Young-diagram inequalities for an SU(4) strip with two sites, two hexagons and one octagon per cell

For each n ∈ ℤ, the sites aₙ and bₙ have four states (colours), P swaps two sites, and

H = Σₙ [P(aₙ, bₙ) + 2 [P(aₙ, bₙ₊₁) + P(bₙ, aₙ₊₂)]].

Bound the ground-state energy per cell, e, in exact rationals.

Bounds are rounded outwards (lower ones down, upper ones up), but values after ≈ are rounded to the nearest. The gap and percentages come from the printed bounds.

Averaged over n, let x = ⟨P(aₙ, bₙ)⟩, y = ⟨P(aₙ, bₙ₊₁)⟩ and z = ⟨P(bₙ, aₙ₊₂)⟩, so that e = x + 2y + 2z. A block here is two groups of sites, with one coupling inside each and one between them. The sum P(A) of all swaps in a group equals Σ(column − row) over the boxes of its Young diagram, which has at most four rows and is written by row lengths. The swaps across are P(A; B) = P(A ∪ B) − P(A) − P(B), and α⊗β → γ gives the diagrams of A, B and A ∪ B. A block's lowest level, averaged over its images under the lattice's symmetries, is a linear inequality on the means, and a linear program combines these.

Single bonds give x ≥ −1, y ≥ −1 and z ≥ −1, so e ≥ −1 − 2 − 2 = −5. Such blocks of three, four, five or six gain nothing in x, y and z alone.

Bring in the uncoupled p = ⟨P(aₙ, aₙ₊₁) + P(bₙ, bₙ₊₁)⟩/2, which must cancel in the end:
- 2P(b₁, b₂; a₁) − P(b₁, b₂) is least for [11]⊗[1] → [111], at 2(−3 + 1) − (−1) = −3, tied with [2]⊗[1] → [21], so 2x + 2y − p ≥ −3.
- P(b₁, a₂, b₃, a₄; b₂, a₃) is least for [211]⊗[2] → [2211], at −5 + 2 − 1 = −4, tied with [22]⊗[11] → [2211], [22]⊗[2] → [222] and [31]⊗[11] → [3111], so x + z + 2p ≥ −2.
Then e = (2/5)(2x + 2y − p) + (1/5)(x + z + 2p) + (6/5)y + (9/5)z ≥ −6/5 − 2/5 − 6/5 − 9/5 = −23/5 = −4.6. An optimal point is x = −3/5, y = −1, z = −1, p = −1/5.

Bring in the uncoupled q = ⟨P(aₙ, aₙ₊₂) + P(bₙ, bₙ₊₂)⟩/2 and r = ⟨P(aₙ, aₙ₊₃) + P(bₙ, bₙ₊₃)⟩/2, which must cancel in the end:
- P(a₁, b₁, a₂, a₄; b₂, a₃) is least for [211]⊗[2] → [2211], at −5 + 2 − 1 = −4, tied with [22]⊗[11] → [2211], [22]⊗[2] → [222] and [31]⊗[11] → [3111], so x + y + 2z + 3p + q ≥ −4.
- 3P(a₁, a₂, a₄; b₂) − P(a₁, a₂, a₄) is least for [111]⊗[1] → [1111], at 3(−6 + 3) − (−3) = −6, tied with [21]⊗[1] → [211] and [3]⊗[1] → [31], so 3x + 3y + 3z − p − q − r ≥ −6.
- P(a₁, a₄) is ±1, so r ≥ −1.
Then e = (1/8)(x + y + 2z + 3p + q) + (1/8)(3x + 3y + 3z − p − q − r) + (1/4)(2x + 2y − p) + y + (11/8)z + (1/8)r ≥ −1/2 − 3/4 − 3/4 − 1 − 11/8 − 1/8 = −9/2 = −4.5. An optimal point is x = −1/2, y = −1, z = −1, p = 0, q = −1/2, r = −1.

All two-group blocks of up to six among seven consecutive sites (ordered a₁, b₁, a₂, …), with 9 unknowns, give e ≥ −677/153 ≈ −4.4248 from 8 inequalities, a separate certificate that is not printed. The uncoupled p, q and r were picked with hindsight, by trying subsets of the means in this program's certificate.

From above, take products of antisymmetrized blocks. A swap is −1 inside one, and between blocks its mean is the chance of equal colours. Periods of 1, 2, 3 and 4 cells were searched.
- Single sites, repeated every cell: give colour 1 to a₁ and colour 2 to b₁. Then x = 0, y = 0 and z = 0, so e ≤ 0.
- Pairs, repeated every two cells: antisymmetrize a₁b₂ in colours {1, 2} and a₂b₃ in colours {3, 4}. Then x = 0, y = −1 and z = 0, so e ≤ −2.
- Up to four sites, repeated every four cells: antisymmetrize a₁b₂a₄ in colours {1, 2, 3}, b₁a₃b₄ in colours {1, 2, 4} and a₂b₃ in colours {3, 4}. Then x = (2×2/9 + 2×1/6)/4 = 7/36, y = (−3×1 + 2/9)/4 = −25/36 and z = (−2×1 + 2×1/6)/4 = −5/12, so e ≤ −73/36 ≈ −2.0278.

Numerically, weighted clusters of 8 sites certify e ≥ −4.082 (0.8 s), and a matrix-product state of bond dimension 32 certifies e ≤ −2.828 (10 s). The gap between the rational bounds −677/153 (from all two-group blocks) and −73/36 is 2.40, about 59% of the best upper bound's depth below the infinite-temperature energy of 1.25.

The matrix-product state has x = −0.232, y = −0.759, z = −0.540, p = 0.046, q = 0.331 and r = −0.047 (uncertified).